Ground-state bootstrap of three coupled Kerr oscillators with two-photon driving

Bosonic modes a, b and c have, with no cut-off on the number of quanta,
  H = a†²a² − 0.25(a†² + a²) + b†²b² − 0.25(b†² + b²) + c†²c² − 0.25(c†² + c²) − a†b†ab − b†c†bc.
Bound its lowest eigenvalue E₀ on both sides.

Bounds, including derived ones, are rounded outwards (lower ones down, upper ones up). Widths and growth factors come from the printed numbers.

Means are taken in a ground state, averaged over c → −c, b → −b, a → −a, (a, c) → (c, a) and complex conjugation, so they are real. The equations of motion are
  [a, H] = 2a†a² − b†ab − 0.5a†
  [b, H] = −a†ab + 2b†b² − c†bc − 0.5b†
  [c, H] = −b†bc + 2c†c² − 0.5c†
Stationarity, ⟨[O, H]⟩ = 0, gives
  O = a²: 4⟨a†a³⟩ − 2⟨b†a²b⟩ + 2⟨a²⟩ − ⟨a†a⟩ − 0.5 = 0
  O = b²: −2⟨a†ab²⟩ + 4⟨b†b³⟩ − 2⟨c†b²c⟩ + 2⟨b²⟩ − ⟨b†b⟩ − 0.5 = 0
  O = c²: −2⟨b†bc²⟩ + 4⟨c†c³⟩ + 2⟨c²⟩ − ⟨c†c⟩ − 0.5 = 0
No operator lowers the ground energy, so ⟨O†[H, O]⟩ ≥ 0:
  O = a: −2⟨a†²a²⟩ + ⟨a†b†ab⟩ + 0.5⟨a²⟩ ≥ 0
  O = a†: 2⟨a†²a²⟩ − ⟨a†b†ab⟩ − 0.5⟨a²⟩ + 4⟨a†a⟩ − ⟨b†b⟩ ≥ 0
  O = b: ⟨a†b†ab⟩ − 2⟨b†²b²⟩ + ⟨b†c†bc⟩ + 0.5⟨b²⟩ ≥ 0
  O = b†: −⟨a†b†ab⟩ + 2⟨b†²b²⟩ − ⟨b†c†bc⟩ − ⟨a†a⟩ − 0.5⟨b²⟩ + 4⟨b†b⟩ − ⟨c†c⟩ ≥ 0
  O = a†a: ⟨a²⟩ ≥ 0
  O = a†b: 3⟨a†²b†a²b⟩ − 3⟨a†b†²ab²⟩ + ⟨a†b†c†abc⟩ − 0.5⟨b†a²b⟩ + 0.5⟨a†ab²⟩ + 6⟨a†b†ab⟩ − 3⟨b†²b²⟩ + ⟨b†c†bc⟩ + 0.5⟨b²⟩ ≥ 0

By themselves, squares O†O with O above degree 2 add nothing, since their leading terms can't cancel. They count in the rows that impose both ⟨O†O⟩ ≥ 0 and ⟨O†[H, O]⟩ ≥ 0. The table has the least and greatest ⟨H⟩ that the constraints allow, for all O up to a degree, from exactly checked semidefinite duals. The width between them is relative to 2.17, the best upper bound's gain over the best coherent state, whose energy is about −0.625.

constraints | free moments | lower | upper | width | seconds
squares only | 19 | −3.35 | none | — | 0.08
both, degree 2 | 28 | −3.15 | −0.13 | 1.4 | 0.2
both, degree 3 | 88 | −3.12 | −0.52 | 1.2 | 1
both, degree 4 | 207 | −2.93 | −1.32 | 0.74 | 13

A trial state with 18 oscillator states a mode gives E₀ ≤ −2.79. With constraints left out at degree 3, each bound's distance from the opposite end of the best interval, [−2.93, −2.79], grows by the factor in brackets:

restriction | lower | upper
O above degree 2 only annihilates | −3.15 (×1.1) | −0.13 (×1.2)
O above degree 2 has at most one creation operator | −3.13 (×1.0) | −0.14 (×1.2)
no O above degree 2 mixes modes | −3.15 (×1.1) | −0.13 (×1.2)
⟨O†[H, O]⟩ ≥ 0 only to degree 2, stationarity kept | −3.12 (×1.0) | −0.14 (×1.2)
⟨O†O⟩ only to degree 2 | −3.14 (×1.1) | −0.37 (×1.1)

With ⟨H⟩ at most the trial state's energy, the constraints bound other means, beside uncertified values.

mean of | certified at degree 3 | an optimum with squares only
a†a | [1.1, 2.3] | 1.85
b†b | [1.5, 3.1] | 2.47
a†²a² | [0.3, 3.1] | 1.79
a†² + a² | [0.7, 2.4] | 1.89
a†b†ab | [1.9, 6.7] | 4.63

The best coherent state, rounded to a = 0.9, b = 1 and c = −0.9, gives E₀ ≤ −0.617. On the Fock states |2, 1, 2⟩, |2, 3, 2⟩, |2, 3, 4⟩, |2, 5, 2⟩, |4, 3, 2⟩,
  H = [0, −0.25√6, 0, 0, 0; −0.25√6, −2, −0.5√3, −0.5√5, −0.5√3; 0, −0.5√3, 2, 0, 0; 0, −0.5√5, 0, 4, 0; 0, −0.5√3, 0, 0, 2],
and the vector (0.23, 1, 0.19, 0.17, 0.19) gives E₀ ≤ −2.65. The ratio ⟨a†²a²⟩/⟨a†a⟩² is in [0.05, 2.6], which doesn't decide between bunching and antibunching.